E⊗e Jahn–Teller model with spin–orbit splitting and split frequencies: bounds on ⟨a†a⟩

A doublet (σz = ±1, σ₊ = σ₋† = |↑⟩⟨↓|) couples to the two circular components a and b of an untruncated vibration. In units of a's quantum,
H = a†a + 1.25b†b + σz + 0.6(aσ₊ + a†σ₋) + 0.6(b†σ₊ + bσ₋).
Enclose ⟨a†a⟩ in the lowest of the states that H connects to |0,0,↑⟩ (no quanta in a, none in b).

Bounds are rounded outwards (lower ones down, upper ones up), and pivots are rounded down. Widths come from the printed numbers.

bσ₋ annihilates |0,0,↑⟩, and a†σ₋ and b†σ₊ alternately generate |0,0,↑⟩, |1,0,↓⟩, |1,1,↑⟩, |2,1,↓⟩, |2,2,↑⟩, …. In this chain d(n) = ⟨n|H|n⟩ and β(n) = ⟨n−1|H|n⟩², counting sites from 0.
|j,j,↑⟩: d(2j) = j + 1.25j + 1 = 2.25j + 1, β(2j) = 0.36j.
|j+1,j,↓⟩: d(2j+1) = (j+1) + 1.25j − 1 = 2.25j, β(2j+1) = 0.36(j+1).
Thus d = 1, 0, 3.25, 2.25, 5.5, 4.5, 7.75, 6.75, … and β = 0, 0.36, 0.36, 0.72, 0.72, 1.08, 1.08, 1.44, ….

The lowest state is a trial state for H + εa†a, whose lowest level therefore obeys E(ε) ≤ E(0) + ε⟨a†a⟩. So E(0) is needed from above, and E(±ε) from below. The state ψ = (44, −100, 18, −6, 1) has Σψ² = 12297 and Σdψ² = 1936 + 1053 + 81 + 5.5 = 3075.5, and the links subtract 2(4400√0.36 + 1800√0.36 + 108√0.72 + 6√0.72) ≥ 7633.4, so ⟨H⟩ ≤ (3075.5 − 7633.4)/12297 ≤ −0.3706. Its own value of a†a, (10000 + 324 + 72 + 2)/12297 ≈ 0.846, is no bound.

For ε = 0.05, d(2j) = 2.3j + 1 and d(2j+1) = 2.3j + 0.05. For any weight q > 0, a link can lower the energy by at most qψ(n)² + (β/q)ψ(n−1)², by a completed square. So H ≥ diag R, with R(n) = d(n) − q(n) − β(n+1)/q(n+1) and q(0) = 0. The weights q(2j) = 2j and q(2j+1) = 1.2(j+1) give
R(2j) = 2.3j + 1 − 2j − 0.3 = 0.3j + 0.7,
R(2j+1) = 2.3j + 0.05 − 1.2(j+1) − 0.18 = 1.1j − 1.33.
Beyond site 4, R(n) ≥ R(5) = 0.87 ≥ x = −0.3286, so there the pivots of H − x, eliminated inwards by p(n) = d(n) − x − β(n+1)/p(n+1), are at least q(n). From q(5) = 3.6, rounding down:
p(4): 5.9286 − 1.08/3.6 → 5.6286
p(3): 2.6786 − 0.72/5.6286 → 2.5506
p(2): 3.6286 − 0.72/2.5506 → 3.3463
p(1): 0.3786 − 0.36/3.3463 → 0.271
p(0): 1.3286 − 0.36/0.271 → 0.0001
All are positive, so E(0.05) ≥ −0.3286.

For ε = −0.05, d(2j) = 2.2j + 1 and d(2j+1) = 2.2j − 0.05. The same q gives R(2j) = 0.2j + 0.7 and R(2j+1) = j − 1.43. Beyond site 4, R(n) ≥ R(5) = 0.57 ≥ x = −0.4134, and from q(5) = 3.6:
p(4): 5.8134 − 1.08/3.6 → 5.5134
p(3): 2.5634 − 0.72/5.5134 → 2.4328
p(2): 3.6134 − 0.72/2.4328 → 3.3174
p(1): 0.3634 − 0.36/3.3174 → 0.2548
p(0): 1.4134 − 0.36/0.2548 → 0.0005
So E(−0.05) ≥ −0.4134.

Hence ⟨a†a⟩ ≥ (−0.3286 + 0.3706)/0.05 = 0.84 and ⟨a†a⟩ ≤ (−0.3706 + 0.4134)/0.05 = 0.856. With more digits in the energies, and ⟨a†a⟩ ≈ 0.847 as the scale:
last site kept | ε | lower | upper | width/⟨a†a⟩
2 | ±0.1 | 0.76 | 1.67 | 1.1
2 | ±0.01 | 0.10 | 1.59 | 1.8
2 | ±0.001 | −6.6 | 8.3 | 18
4 | ±0.1 | 0.838 | 0.856 | 0.021
4 | ±0.01 | 0.8442 | 0.8500 | 0.0068
4 | ±0.001 | 0.826 | 0.868 | 0.050
7 | ±0.1 | 0.838 | 0.856 | 0.021
7 | ±0.01 | 0.8462 | 0.8480 | 0.0021
7 | ±0.001 | 0.84699 | 0.84717 | 2.1e-4

The curvature −E″(0) ≈ 0.17 adds about 0.17|ε| to the width at small ε, while errors in the energies are divided by |ε|. From the row with last site 7 and ε = ±0.001, 0.84699 ≤ ⟨a†a⟩ ≤ 0.84717.